Temple's inequality for a hindered plane rotor

(a) A plane rotor has H = −d²/dθ² + V with V = −(1/10) cos θ + (1/20) cos 2θ − (1/20) cos 3θ, on 2π-periodic functions and in units of its rotational constant. E₀ is its lowest energy. Enclose E₀ from the mean and variance of H in simple states, with a proved bound on the next level.
(b) As in (a), with V = −(1/10) cos θ + (1/20) cos 2θ − (1/10) cos 3θ.
(c) As in (a), with V = −(1/10) cos θ + (1/20) cos 2θ − (1/5) cos 3θ.

Bounds are rounded outwards (lower ones down, upper ones up), and energy variances are rounded up. Gaps and percentages come from the rounded numbers as printed.

(a) The ground state has no node, so work among states even in θ. With c = cos θ ∈ [−1, 1], V = −c³/5 + c²/10 + c/20 − 1/20.

Let E₁ be the next level in this sector. Without V, level n is n². Since
  V + 1/10 = −c³/5 + c²/10 + c/20 + 1/20 = (1 − c)[(1/5)(c + 1/4)² + 3/80] ≥ 0
min–max gives E₁ ≥ 1 − 1/10 = 9/10.

If E₁ ≥ ρ, then (H − E₀)(H − ρ) ≥ 0, so a state of mean energy η < ρ and variance σ² gives Temple's bounds η − σ²/(ρ − η) ≤ E₀ ≤ η. Take ρ = 9/10.

For ψ = 1 + c/8, Hψ = −c⁴/40 − 3c³/16 + 17c²/160 + 27c/160 − 1/20. Averaging over the normalized measure, ⟨cⁿ⁺²⟩/⟨cⁿ⟩ = (n + 1)/(n + 2) and odd moments vanish, so ⟨c²⟩ = 1/2, ⟨c⁴⟩ = 3/8, ⟨c⁶⟩ = 5/16 and ⟨c⁸⟩ = 35/128. Then
  ‖ψ‖² = ⟨c²/64 + c/4 + 1⟩ = 1/128 + 1 = 129/128
  (ψ, Hψ) = ⟨−c⁵/320 − 31c⁴/640 − 223c³/1280 + 163c²/1280 + 13c/80 − 1/20⟩ = −93/5120 + 163/2560 − 1/20 = −23/5120
  ‖Hψ‖² = ⟨c⁸/1600 + 3c⁷/320 + 191c⁶/6400 − 309c⁵/6400 − 1267c⁴/25600 + 699c³/12800 + 457c²/25600 − 27c/1600 + 1/400⟩ = 7/40960 + 191/20480 − 3801/204800 + 457/51200 + 1/400 = 121/51200
so η = (−23/5120)/(129/128) = −23/5160 and σ² = (121/51200)/(129/128) − (23/5160)² < 0.00233. Thus E₀ ≥ −23/5160 − 0.00233/(9/10 + 23/5160) > −0.00704.

So −0.00704 ≤ E₀ ≤ −0.00445, a gap of 2.7% of the zero-point energy (0.0948). Numerically (uncertified) E₀ ≈ −0.005205. On the same scale the lower bound misses it by 1.9%, and the upper by 0.80%. Weinstein's η − σ, which is first order in σ, gives only E₀ ≥ −0.05273 for this state.

(b) With c = cos θ ∈ [−1, 1], V = −2c³/5 + c²/10 + c/5 − 1/20.

Without V, level n is n². Since
  V + 3/20 = −2c³/5 + c²/10 + c/5 + 1/10 = (1 − c)[(2/5)(c + 3/8)² + 7/160] ≥ 0
min–max gives E₁ ≥ 1 − 3/20 = 17/20.

Take ρ = 17/20.

For ψ = 1 + c/6, Hψ = −c⁴/15 − 23c³/60 + 2c²/15 + 43c/120 − 1/20. Averaging over the normalized measure, ⟨cⁿ⁺²⟩/⟨cⁿ⟩ = (n + 1)/(n + 2) and odd moments vanish, so ⟨c²⟩ = 1/2, ⟨c⁴⟩ = 3/8, ⟨c⁶⟩ = 5/16 and ⟨c⁸⟩ = 35/128. Then
  ‖ψ‖² = ⟨c²/36 + c/3 + 1⟩ = 1/72 + 1 = 73/72
  (ψ, Hψ) = ⟨−c⁵/90 − 47c⁴/360 − 13c³/36 + 139c²/720 + 7c/20 − 1/20⟩ = −47/960 + 139/1440 − 1/20 = −7/2880
  ‖Hψ‖² = ⟨c⁸/225 + 23c⁷/450 + 31c⁶/240 − 3c⁵/20 − 901c⁴/3600 + 241c³/1800 + 1657c²/14400 − 43c/1200 + 1/400⟩ = 7/5760 + 31/768 − 901/9600 + 1657/28800 + 1/400 = 149/19200
so η = (−7/2880)/(73/72) = −7/2920 and σ² = (149/19200)/(73/72) − (7/2920)² < 0.00765. Thus E₀ ≥ −7/2920 − 0.00765/(17/20 + 7/2920) > −0.0114.

So −0.0114 ≤ E₀ ≤ −0.0023, a gap of 6.3% of the zero-point energy (0.144). Numerically (uncertified) E₀ ≈ −0.00558. On the same scale the lower bound misses it by 4.0%, and the upper by 2.3%. Weinstein's η − σ, which is first order in σ, gives only E₀ ≥ −0.0899 for this state.

(c) With c = cos θ ∈ [−1, 1], V = −4c³/5 + c²/10 + c/2 − 1/20.

Without V, level n is n². Since
  V + 1/4 = −4c³/5 + c²/10 + c/2 + 1/5 = (1 − c)[(4/5)(c + 7/16)² + 3/64] ≥ 0
min–max gives E₁ ≥ 1 − 1/4 = 3/4.

Take ρ = 3/4.

For ψ = 1, (H + 1/20)ψ = −4c³/5 + c²/10 + c/2. Averaging over the normalized measure, ⟨cⁿ⁺²⟩/⟨cⁿ⟩ = (n + 1)/(n + 2) and odd moments vanish, so ⟨c²⟩ = 1/2, ⟨c⁴⟩ = 3/8 and ⟨c⁶⟩ = 5/16. Then
  (ψ, (H + 1/20)ψ) = ⟨−4c³/5 + c²/10 + c/2⟩ = 1/20
  ‖(H + 1/20)ψ‖² = ⟨16c⁶/25 − 4c⁵/25 − 79c⁴/100 + c³/10 + c²/4⟩ = 1/5 − 237/800 + 1/8 = 23/800
so η = −1/20 + 1/20 = 0 and σ² = 23/800 − (1/20)² = 21/800. Thus E₀ ≥ −(21/800)/(3/4) = −7/200 = −0.035.

So −0.035 ≤ E₀ ≤ 0.000, a gap of 14% of the zero-point energy (0.243). Numerically (uncertified) E₀ ≈ −0.0072. On the same scale the lower bound misses it by 11%, and the upper by 3.0%. Weinstein's η − σ, which is first order in σ, gives only E₀ ≥ −0.163 for this state.